Two charged anyons with statistics parameter 2/3 in a trap, between two solvable couplings

Two anyons in a plane gain the phase exp(iπα), α = 2/3, on exchange, and their wavefunction vanishes at contact. They have H = ½(p₁² + p₂² + r₁² + r₂²) + V in oscillator units, with V = 6/r at distance r. E is the lowest level with relative angular momentum α and an unexcited centre of mass.

Bounds are rounded outwards (lower ones down, upper ones up), and λ's fraction of the way between the solvable couplings is rounded down. Relative errors come from the printed numbers.

Write the state as f(r) times the free r^(2/3) exp(−r²/4). On f, H = 8/3 + K + V, and means ⟨…⟩ have the weight r^(7/3) exp(−r²/2). Here Krᵏ = k rᵏ − k(k + 4/3) rᵏ⁻². With V = λ/r and ε = E − 8/3, f = Σcₖrᵏ needs k(k + 4/3)cₖ = λcₖ₋₁ + (k − 2 − ε)cₖ₋₂, with c₀ = 1.

To end at degree 3 the series needs ε = 3, and then c₁ = (3/7)λ, c₂ = −9/20 + (9/140)λ², c₃ = −(183/1820)λ + (9/1820)λ³ and c₄ = 27/1280 − (45/5824)λ² + (27/116480)λ⁴. The largest zero of c₄, λ² = 50/3 + √(1681/9), λ ≈ 5.507571, gives the nodeless ground state f ≈ 1 + 2.360r + 1.500r² + 0.2724r³.

To end at degree 4 the series needs ε = 4, and then c₁ = (3/7)λ, c₂ = −3/5 + (9/140)λ², c₃ = −(66/455)λ + (9/1820)λ³, c₄ = 9/160 − (747/58240)λ² + (27/116480)λ⁴ and c₅ = (8793/1383200)λ − (621/1106560)λ³ + (81/11065600)λ⁵. The largest zero of c₅, λ² = 115/3 + √601, λ ≈ 7.927713, gives likewise f ≈ 1 + 3.398r + 3.440r² + 1.314r³ + 0.1657r⁴.

ε(λ) is concave, being a minimum of linear functions, and λ = 6 lies at least 0.20347 of the way from 5.507571 to 7.927713, so ε ≥ 3 + 0.20347 ≥ 3.2034. The two exact states, used as trial states, give the tangents 3 + 0.492429 × 0.437688 ≤ 3.2156 and 4 − 1.927713 × 0.391915 ≤ 3.2446, whose slopes are their means of 1/r. The chord can be rescaled. Give the first problem 0.8 of the relative kinetic energy and 0.785 of the trap, and the second the rest. They use 5.507571(0.8³ × 0.785)^¼ + 7.927713(0.2³ × 0.215)^¼ ≈ 5.9997 of λ, so ε ≥ (14/3)√(0.8 × 0.785) + (17/3)√(0.2 × 0.215) − 5/3 ≥ 3.2065.

At λ = 6 itself, take ε = 3.194, the best from a scan, and stop at degree 4, working with exact coefficients and rounding only for display:
f ≈ 1 + (18/7)r + 1.8352r² + 0.41303r³ + 0.013452r⁴
(K + V − 3.194)f ≈ 0.0005832r³ + 0.01084r⁴.
Both are positive, so Barta gives ε ≥ 3.194.
With 3.283 and degree 3:
f ≈ 1 + (18/7)r + 1.8218r² + 0.38926r³
(K + V − 3.283)f ≈ −0.001826r² − 0.1102r³.
Their signs differ everywhere, so the mean energy is lower and ε ≤ 3.283.

⟨Krᵏ⟩ = 0 and ⟨r⟩ = μ = √2 Γ(13/6)/Γ(5/3) ≈ 1.695560 give ⟨r²⟩ = 10/3, ⟨r³⟩ = (13/3)μ, ⟨r⁴⟩ = 160/9, ⟨r⁵⟩ = (247/9)μ, ⟨r⁶⟩ = 3520/27, ⟨r⁷⟩ = (6175/27)μ and ⟨r⁸⟩ = 98560/81. So Barta's unrounded f has ⟨f²⟩ ≈ 324.50, mean 3.194 + 0.018839531 and variance 0.00010112. The series ends at degree 5 with one change of sign at λ ≈ 5.970, where the second level is therefore at least 5, and it rises with λ, so Temple subtracts 0.00010112/(5 − 3.212839531).

Against the estimate ε ≈ 3.21278337 from 14 powers:
method | ε | relative error
chord | ≥ 3.2034 | 0.29%
rescaled chord | ≥ 3.2065 | 0.20%
series of degree 4 | ≥ 3.194 | 0.58%
Temple | ≥ 3.21278294 | 1.3×10⁻⁵%
better tangent | ≤ 3.2156 | 0.088%
series of degree 3 | ≤ 3.283 | 2.2%
mean of Barta's f | ≤ 3.212840 | 0.0018%
Hence 5.87944960 ≤ E ≤ 5.879507.